Particular solutions in a convex quadrilateral

The vertices are A(0, 0), B(2, 0), C(3, 2) and D(0, 2), anticlockwise. Enclose the lowest eigenvalues of the continuum −∇² with hard walls.

Bounds are rounded outwards (lower ones down, upper ones up), and the relative error ε is rounded up.

In polar coordinates about a corner, with θ = 0 on the next side and continuous across the polygon, write [ν] = J_ν(2.04r) sin νθ. If ν is a multiple of 180°/angle, this vanishes on both adjacent sides. The sum u of the terms below solves −∇²u = 2.04²u exactly, and is fitted to be small on the walls. Every fit starts from an accurate finite-element estimate of the level.

corner | angle | terms | r, θ at (1.2, 1) | value there
A | 90° | 0.22[2] − 0.23[4] + 0.5[6] − 0.82[8] | 1.562, 39.8° | 0.086
B | 116.57° | 1.93[1.544] − 0.23[3.088] − 0.04[4.633] + 2.71[6.177] + 0.36[7.721] | 1.281, 65.2° | 1.013
C | 63.43° | 0.02[2.838] − 0.08[5.675] | 2.059, 29.1° | 0.007
D | 90° | −0.22[2] + 0.01[4] + 0.19[6] | 1.562, 50.2° | −0.108

side | u at its midpoint, corner by corner | proved bound on its size along the side
AB | 0.0223 − 0.0254 = −0.0031 | 0.0033
BC | −0.0410 + 0.0403 = −0.0007 | 0.0037
CD | −0.0107 + 0.0070 = −0.0037 | 0.0052
DA | 0.0245 − 0.0269 = −0.0024 | 0.0028

On the disc of radius 1 about (1.2, 1), the angular mean of u is 0.998 J₀(2.04r), whose square integrates to 0.998²π×1²(J₀² + J₁²), with J₀ = 0.201 and J₁ = 0.574 at the rim. So ‖u‖ ≥ 1.07. Then ε = (wall maximum)√area/‖u‖ ≤ 0.0052√5/1.07 ≤ 0.011, and Moler–Payne puts a level between 2.04²/(1 ± ε), in [4.116, 4.208]. It is λ₁, since finite elements prove λ₂ ≥ 8.86. Longer sums, with the wavenumber refitted, give:

terms | relative error ε | lower | upper | time
16 | 0.0020 | 4.138 | 4.155 | 80 ms
24 | 0.00013 | 4.1456 | 4.1468 | 0.1 s
32 | 1.4×10⁻⁵ | 4.14612 | 4.14625 | 0.2 s
40 | 1.5×10⁻⁶ | 4.146180 | 4.146193 | 0.2 s
48 | 5.9×10⁻⁸ | 4.14618620 | 4.14618670 | 0.2 s

With one corner left out and all 32 terms placed at the others, ε is 0.0053 without B (ν = 1.544), 0.00016 without A (ν = 2), 1.9×10⁻⁵ without C (ν = 2.838) and 1.6×10⁻⁵ without D (ν = 2).

Higher levels are enclosed in the same way, and numbered by finite-element bounds on their neighbours.

level | the one before ≤ | the next ≥ | ε, 48 terms | enclosure
2 | 4.15 | 11.5 | 8.2×10⁻⁸ | 8.9365440 to 8.9365456
3 | 8.94 | 15.2 | 1.9×10⁻⁵ | 11.67669 to 11.67715
4 | 11.7 | 17.8 | 5.6×10⁻⁶ | 15.45708 to 15.45726